Lower bounds from smaller clusters, for p K⁺ K⁻ K⁻

Four point charges move in continuous three-dimensional space, with H = Σ pᵢ²/2mᵢ + Σᵢ<ⱼ qᵢqⱼ/rᵢⱼ and ħ = 1. Particles 1 to 4 are p, K⁺, K⁻, K⁻, with charges +1, +1, −1, −1 and masses 8.88, 4.672, 4.672, 4.672 in muon masses, so that energies are in muonic hartree. Only Coulomb forces act, and nothing decays. E is the bottom of the spectrum, at zero total momentum, with identical particles symmetric in space. Labels such as 13 name groups of particles. Bound E by splitting H.

Bounds are rounded outwards (lower ones down, upper ones up), with each ν in the sums over pairs rounded down. Gaps, and percentages of them, come from the printed numbers.

If H is split into pieces, E is at least the sum of their ground energies. An attraction −g/r with kinetic energy νk²/2, where the momentum k is conjugate to the separation, has the ground energy −g²/(2ν). An isolated pair has ν = 1/mᵢ + 1/mⱼ:
attracting pairs | g | ν | energy alone
13, 14 | 1 | 1/8.88 + 1/4.672 | −1.531
23, 24 | 1 | 1/4.672 + 1/4.672 | −1.168

Drop the repulsions (12, 34) and divide each particle's kinetic energy equally among its attractions. Rounded down, the pairs get ν₁₃ = ν₁₄ = 0.1633; ν₂₃ = ν₂₄ = 0.2140, so E ≥ −½[2 × 1/0.1633 + 2 × 1/0.2140] ≥ −10.7966. Better, particle 1 gives 0.5 to 13 and 0.5 to 14; 2 gives 0.5 to 23 and 0.5 to 24; 3 gives 0.62 to 13 and 0.38 to 23; 4 gives 0.62 to 14 and 0.38 to 24. Then ν₁₃ = ν₁₄ = 0.1890; ν₂₃ = ν₂₄ = 0.1883, and E ≥ −½[2 × 1/0.1890 + 2 × 1/0.1883] ≥ −10.6017.

At zero total momentum p₁ can be eliminated, and any combination Σcₙpₙ with cⱼ − cᵢ = 1 (and c₁ = 0) is conjugate to the separation of i and j. A semidefinite program picks
k₁₃ = 0.479p₂ + p₃ + 0.289p₄, ν₁₃ = 0.253
k₁₄ = 0.479p₂ + 0.289p₃ + p₄, ν₁₄ = 0.253
k₂₃ = −0.602p₂ + 0.398p₃ − 0.146p₄, ν₂₃ = 0.289
k₂₄ = −0.602p₂ − 0.146p₃ + 0.398p₄, ν₂₄ = 0.289
To three decimals, Σνk² is 0.326p₂² + 0.326p₃² + 0.326p₄² + 0.225p₂·p₃ + 0.225p₂·p₄ + 0.225p₃·p₄, and twice the kinetic energy is 0.327p₂² + 0.327p₃² + 0.327p₄² + 0.225p₂·p₃ + 0.225p₂·p₄ + 0.225p₃·p₄. Unrounded, the latter minus the former is positive semidefinite. So E ≥ −½[2 × 1/0.253 + 2 × 1/0.289] ≥ −7.4128.

A triple can also keep part of a repulsion. Each takes a positive part of the kinetic form, which fixes its three ν (rounded here, with their shares of the isolated values; the rest of each is spent in triples that lack that pair). Its energy is at least inf (hφ)/φ for its Hamiltonian h and any φ > 0 (Barta). Here log φ is a polynomial of 255 terms in compactified distances, and Bernstein expansions verify the infimum. With optimized shares:
134: potential −0.56/r₁₃ − 0.56/r₁₄ + 0.62/r₃₄, with ν₁₃ = 0.1638 (50%), ν₁₄ = 0.1638 (50%), ν₃₄ = 0.0448 (10%). Its pair 13 alone would have −0.9573, and the triple is above −0.97750.
234: potential −0.4/r₂₃ − 0.4/r₂₄ + 0.38/r₃₄, with ν₂₃ = 0.1675 (39%), ν₂₄ = 0.1675 (39%), ν₃₄ = 0.0143 (3.3%). Its pair 23 alone would have −0.4776, and the triple is above −0.56147.
123 (and likewise 124): potential −0.44/r₁₃ − 0.6/r₂₃ + 0.5/r₁₂, with ν₁₃ = 0.1550 (47%), ν₂₃ = 0.2376 (56%), ν₁₂ = 0.0269 (8.2%). Its pair 23 alone would have −0.7576, and the triple is above −0.79895.
So E ≥ −0.97750 − 0.56147 − 2 × 0.79895 ≥ −3.1369.

Alternatively, keep all six forces. At each distance R of its nuclei, a hydrogen molecule's electrons lie above the clamped curve W(R), which includes 1/R and is bounded below separately. Let −ε(s) be the resulting lower bound on the nuclear motion sk²/2 + W, so that ε(0) = 1.1746. Let 3 and 4 play the molecule's electrons, with an inverse mass of at least a = 0.214, and keep only the relative motion of 1 and 2, whose inverse masses, rounded down, add up to ν = 0.3266. Scaling gives s = ν/a ≥ 1.5, and E ≥ −ε/a = −1.0118/0.214 ≥ −4.7281. Better, give a share θ of the whole potential to this molecule, with a = 0.2117, and the rest to a second, of opposite charges, in which 1 and 2 play the electrons, with inverse mass b = 0.1126. What is left lets the nuclei vibrate with s = (0.3266 − 2b)/a ≥ 0.47 and (0.428 − 2a)/b ≥ 0.04. So E ≥ −1.0220θ²/a − 1.1181(1 − θ)²/b, whose maximum, near θ = 0.673, is at least −3.2484. The value ε = 1.0118 isn't set by the well, but is all that is proved about W beyond R = 170.

From above, 200 correlated Gaussians give E ≤ −2.7893, in ball arithmetic. Relative to that energy:
pieces | E ≥ | gap | seconds
pairs, equal shares | −10.7966 | 287% | –
pairs, tuned shares | −10.6017 | 280% | –
pairs, mixed momenta | −7.4128 | 166% | 0.04
triples | −3.1369 | 12% | 65
one hydrogen molecule | −4.7281 | 70% | –
two hydrogen molecules | −3.2484 | 16% | –
Thus −3.1369 ≤ E ≤ −2.7893, from the row for triples. Triples close 92% of the gap that pairs leave.

The rest is uncertified. The triples' own trial energies add up to −3.1211, so up to about 4.5% of their gap comes from bounding them, and the rest from the splitting. With the repulsions dropped, the best triples would give about −7.19. In the Gaussian state the repulsion is 1.20 (12) and 1.20 (34), or 52% of the pairs' gap of 4.6235. Each triple's mean in that state exceeds its bound. The last column is the loss, relative to |E|, of the best splitting without that triple and its copies.
triple | mean | excess, over all copies | loss without it
134 | −0.88475 | 0.09275 | 22%
234 | −0.47588 | 0.08559 | 15%
123 (×2) | −0.71437 | 0.16916 | 63%

The relaxations' optimal ⟨1/r⟩, beside the Gaussian state's:
pairs | coupling | pairs' optimum | triples' optimum | Gaussians
12 | +1 | dropped | 1.2 | 1.20
13, 14 | −1 | 3.95 | 2.3 | 2.21
23, 24 | −1 | 3.46 | 1.9 | 1.78
34 | +1 | dropped | 1.1 | 1.20